A four-state model of the dipole moment μ_z of beryllium oxide, bounded by hand

Beryllium oxide, BeO, has a bond of 1.33 Å, with z pointing from Be to O. Take the Coulomb Hamiltonian Ĥ of 8 electrons (4 more are frozen) in 8 orbitals: 3σ² 4σ² 1π⁴ of Hartree–Fock (RHF) in cc-pVTZ, and the 4 virtual combinations closest to the ANO-RCC-MB space. A is the dipole moment μ_z, Σqz over all charges q, about the centre of nuclear charge (in D).

Keep only the RHF determinant Φ and the normalized parts 1π² → 2π² of ĤΦ, 1π → 2π of AΦ and 4σ 1π → 5σ 2π of ĤΦ. In that order, rounding defines a finite model. With rows separated by semicolons, the energy above Φ's, in 0.01 Eh, is
H = [0, 22, 0, 9; 22, 108, 26, 10; 0, 26, 56, 6; 9, 10, 6, 100],
and A = −7.266 + 0.1B, with
B = [0, 0, 46, 0; 0, 90, 56, 0; 46, 56, 45, 17; 0, 0, 17, 143].
Enclose ⟨B⟩ in the lowest eigenvector ψ of H, whose eigenvalue is E₀. Bounds are rounded outwards.

The bounds on s² and 2sΔ, and the second proof's energy U, are rounded up before they are used. Widths and the percentage come from the printed numbers.

Without its first row and column, H has Gershgorin discs that start at 108 − 26 − 10 = 72, 56 − 26 − 6 = 24 and 100 − 10 − 6 = 84. By interlacing, its second eigenvalue is at least β = 24. The discs of B give −74 ≤ B ≤ 164. A trial vector with mean energy U and variance σ² is within an angle of ψ whose sine s obeys s² ≤ σ²/(σ² + (β − U)²). If B has mean b and variance Δ² in it, splitting ψ along and across it gives b − 2sΔ − s²(b + 74) ≤ ⟨B⟩ ≤ b + 2sΔ + s²(164 − b).

Φ itself has U = b = 0, σ² = 22² + 9² = 565 and Δ² = 46² = 2116. So s² ≤ 565/(565 + 24²) ≈ 0.496, 2sΔ ≤ 64.8, and ⟨B⟩ lies in [−102, 147].

First-order perturbation theory gives (1, −22/108, 0/56, −9/100), and 20 times that rounds to v = (20, −4, 0, −2). Then v·v = 420, Hv = (−106, −12, −116, −60) and Bv = (0, −360, 662, −286), so U = −1952/420 ≈ −4.6476, σ² = 28436/420 − U² ≈ 46.104, b = 2012/420 ≈ 4.790 and Δ² = 649640/420 − b² ≈ 1524. So s² ≤ 46.104/(46.104 + 28.648²) ≈ 0.0532, 2sΔ ≤ 18.1, and ⟨B⟩ lies in [−18, 32].

Correcting each entry but the first by its residual over H_ii − U gives (20, −4 + 30.6/112.6, 116/60.6, −2 + 69.3/104.6), and 5 times that rounds to v = (100, −19, 10, −7). Then v·v = 10510, Hv = (−481, 338, 24, 70) and Bv = (460, −1150, 3867, −831), so U = −54772/10510 ≈ −5.21142, σ² = 351081/10510 − U² ≈ 6.2456, b = 112337/10510 ≈ 10.689 and Δ² = 17178350/10510 − b² ≈ 1520. So s² ≤ 6.2456/(6.2456 + 29.211²) ≈ 0.00727, 2sΔ ≤ 6.65, and ⟨B⟩ lies in [3, 19].

A second proof needs no gap. If H + λB − L is positive, its mean in ψ gives λ⟨B⟩ ≥ L − E₀ ≥ L − U, with U = −5.211 from the last v. Each L is just under the lowest eigenvalue of H + λB, found numerically, at the best of 12 round λ of each sign. For λ = 0.05 and L = −4.79 that matrix is [4.79, 22, 2.3, 9; 22, 117.29, 28.8, 10; 2.3, 28.8, 63.04, 6.85; 9, 10, 6.85, 111.94]. Eliminating from the last row up, exactly but shown rounded, leaves [4.0664, 21.196, 1.7493; 21.196, 116.3967, 28.1881; 1.7493, 28.1881, 62.6208], then [4.0175, 20.4086; 20.4086, 103.7081], and finally 4.0175 − 20.4086²/103.7081 ≈ 0.001. All pivots are positive, so ⟨B⟩ ≥ (−4.79 + 5.211)/0.05 = 8.42.

For λ = −0.05 and L = −5.87 that matrix is [5.87, 22, −2.3, 9; 22, 109.37, 23.2, 10; −2.3, 23.2, 59.62, 5.15; 9, 10, 5.15, 98.72]. Eliminating from the last row up, exactly but shown rounded, leaves [5.0495, 21.0883, −2.7695; 21.0883, 108.357, 22.6783; −2.7695, 22.6783, 59.3513], then [4.9203, 22.1466; 22.1466, 99.6916], and finally 4.9203 − 22.1466²/99.6916 ≈ 0.0004. All pivots are positive, so ⟨B⟩ ≤ (−5.87 + 5.211)/(−0.05) = 13.18.

The second proof's interval is 3.4 times narrower than the first proof's best. Together they put ⟨B⟩ in [8.42, 13.18], and this model's ⟨A⟩ in [−6.424, −5.948] D. Diagonalization (uncertified) gives E₀ = −5.260, a second eigenvalue of 46.6 against β = 24, and ⟨B⟩ = 10.824, of whose size the width is 44%. With all ¹A₁ states of these orbitals, ⟨A⟩ would be −5.74; the bounds cover neither the truncation nor the rounding.